A parabolic quantum dot with Rashba coupling in a magnetic field

An electron in the continuum plane has H = ½π² + 2r² + 0.25(σ_xπ_y − σ_yπ_x), with π = p + 1.5(−y, x) for a field B = 3, Pauli matrices σ and ħ = m = e = 1. Enclose E, the second level with J = L_z + σ_z/2 = 1/2.

Bounds, including intermediate ones, are rounded outwards (lower ones down, upper ones up). Relative gaps and percentages come from the printed numbers.

The Fock–Darwin frequencies are Ω = √(4 + 2.25) = 2.5 and Ω ± B/2 = 4 and 1. With n₊ and n₋ circular quanta, L_z = n₊ − n₋ and the energy is 2.5 + 4n₊ + n₋. The coupling raises n₊ while turning ↑ to ↓, with the squared element (0.25·4)²(n₊ + 1)/2.5 = 0.4(n₊ + 1), and raises n₋ while turning ↓ to ↑, with 0.025(n₋ + 1). The sector is a chain with energies aᵢ and bonds bᵢ from i to i + 1:
i | n₊, n₋, spin | aᵢ | bᵢ²
0 | 0, 0, ↑ | 2.5 | 0.4
1 | 1, 0, ↓ | 6.5 | 0.025
2 | 1, 1, ↑ | 7.5 | 0.8
3 | 2, 1, ↓ | 11.5 | 0.05
4 | 2, 2, ↑ | 12.5 | 1.2
5 | 3, 2, ↓ | 16.5 | 0.075
6 | 3, 3, ↑ | 17.5 | 1.6
7 | 4, 3, ↓ | 21.5 | 0.1

Cutting the chain gives upper bounds. For lower bounds, Cauchy–Schwarz trades each bond b of the tail for shifts −w and −b²/w of its two sites. If the tail then stays above ε, there are at most as many levels below ε as negative pivots dᵢ = aᵢ − ε − bᵢ²/dᵢ₊₁.

Keep 3 sites, with w alternating between 0.17 and 0.0087 from b₂ on. Site 3 becomes 11.5 − 0.0087 − 0.8/0.17 ≥ 6.7854, and site 4 becomes 12.5 − 0.17 − 0.05/0.0087 ≥ 6.5828. Every two sites these rise by 2.6 and 2.1. At ε = 6.5656:
  d₂ = 0.9344 − 0.17 ≈ 0.7644
  d₁ = −0.0656 − 0.025/0.7644 ≈ −0.098305
  d₀ = −4.0656 + 0.4/0.098305 ≈ 0.0034
With one negative pivot, E ≥ 6.5656. The plain cut at ε = 6.5714 has
  d₂ = 0.9286
  d₁ = −0.0714 − 0.025/0.9286 ≈ −0.098322
  d₀ = −4.0714 + 0.4/0.098322 ≈ −0.0031
With two negative pivots, E ≤ 6.5714.

Keep 6 sites, with w alternating between 0.007 and 0.11 from b₅ on. Site 6 becomes 17.5 − 0.11 − 0.075/0.007 ≥ 6.67571428571, and site 7 becomes 21.5 − 0.007 − 1.6/0.11 ≥ 6.94754545454. Every two sites these rise by 1.4 and 1.4. At ε = 6.56597713808:
  d₅ = 9.93402286192 − 0.007 ≈ 9.92702286
  d₄ = 5.93402286192 − 1.2/9.92702286 ≈ 5.813140698
  d₃ = 4.93402286192 − 0.05/5.813140698 ≈ 4.92542165947
  d₂ = 0.93402286192 − 0.8/4.92542165947 ≈ 0.771600219696
  d₁ = −0.06597713808 − 0.025/0.771600219696 ≈ −0.0983773362161
  d₀ = −4.06597713808 + 0.4/0.0983773362161 ≈ 0.00000000041
With one negative pivot, E ≥ 6.56597713808. The plain cut at ε = 6.56597713826 has
  d₅ = 9.93402286174
  d₄ = 5.93402286174 − 1.2/9.93402286 ≈ 5.813225878
  d₃ = 4.93402286174 − 0.05/5.813225878 ≈ 4.92542178532
  d₂ = 0.93402286174 − 0.8/4.92542178532 ≈ 0.771600223666
  d₁ = −0.06597713826 − 0.025/0.771600223666 ≈ −0.0983773362294
  d₀ = −4.06597713826 + 0.4/0.0983773362294 ≈ −0.00000000032
With two negative pivots, E ≤ 6.56597713826.

In exact arithmetic, with gaps relative to the oscillator energy 2.5:
sites | first w | lower | upper | relative gap | seconds
2 | 0.033 | 6.565 | 6.598 | 0.013 | 0.04
3 | 0.17 | 6.5656 | 6.5714 | 0.0023 | 0.04
4 | 0.0087 | 6.565977 | 6.565989 | 4.8e-6 | 0.04
5 | 0.13 | 6.56597712 | 6.56597737 | 1.0e-7 | 0.05
6 | 0.007 | 6.56597713808 | 6.56597713826 | 7.2e-11 | 0.04

The eigenstate's weights on sites 0 to 5 are about 0.02266, 0.93670, 0.03933, 0.00130, 1.9e-6 and 2.3e-8 (uncertified). They give ⟨σ_z⟩ ≈ −0.876. Second-order perturbation theory from site 1 gives 6.5 + 0.4/4 − 0.025/1 ≈ 6.57500, which is above the best upper bound by 0.36% of 2.5.

The lowest level at six values of J:
J | without the coupling | lower | upper
3/2 | 6.5 | 6.30889 | 6.30890
1/2 | 2.5 | 2.40226 | 2.40227
−1/2 | 2.5 | 2.47359 | 2.47360
−3/2 | 3.5 | 3.44856 | 3.44857
−5/2 | 4.5 | 4.42471 | 4.42472
−7/2 | 5.5 | 5.40189 | 5.40190
Of these, J = 1/2 is the lowest. Any other J has n₊ ≥ 2 or n₋ ≥ 4, so its quanta carry at least 4. Completing squares with a share 0.15 of that energy absorbs the coupling, and leaves at least 2.5 + 0.85·4 + min(−0.1/0.15, −0.025/0.15) ≥ 5.233, so J = 1/2 is the ground state.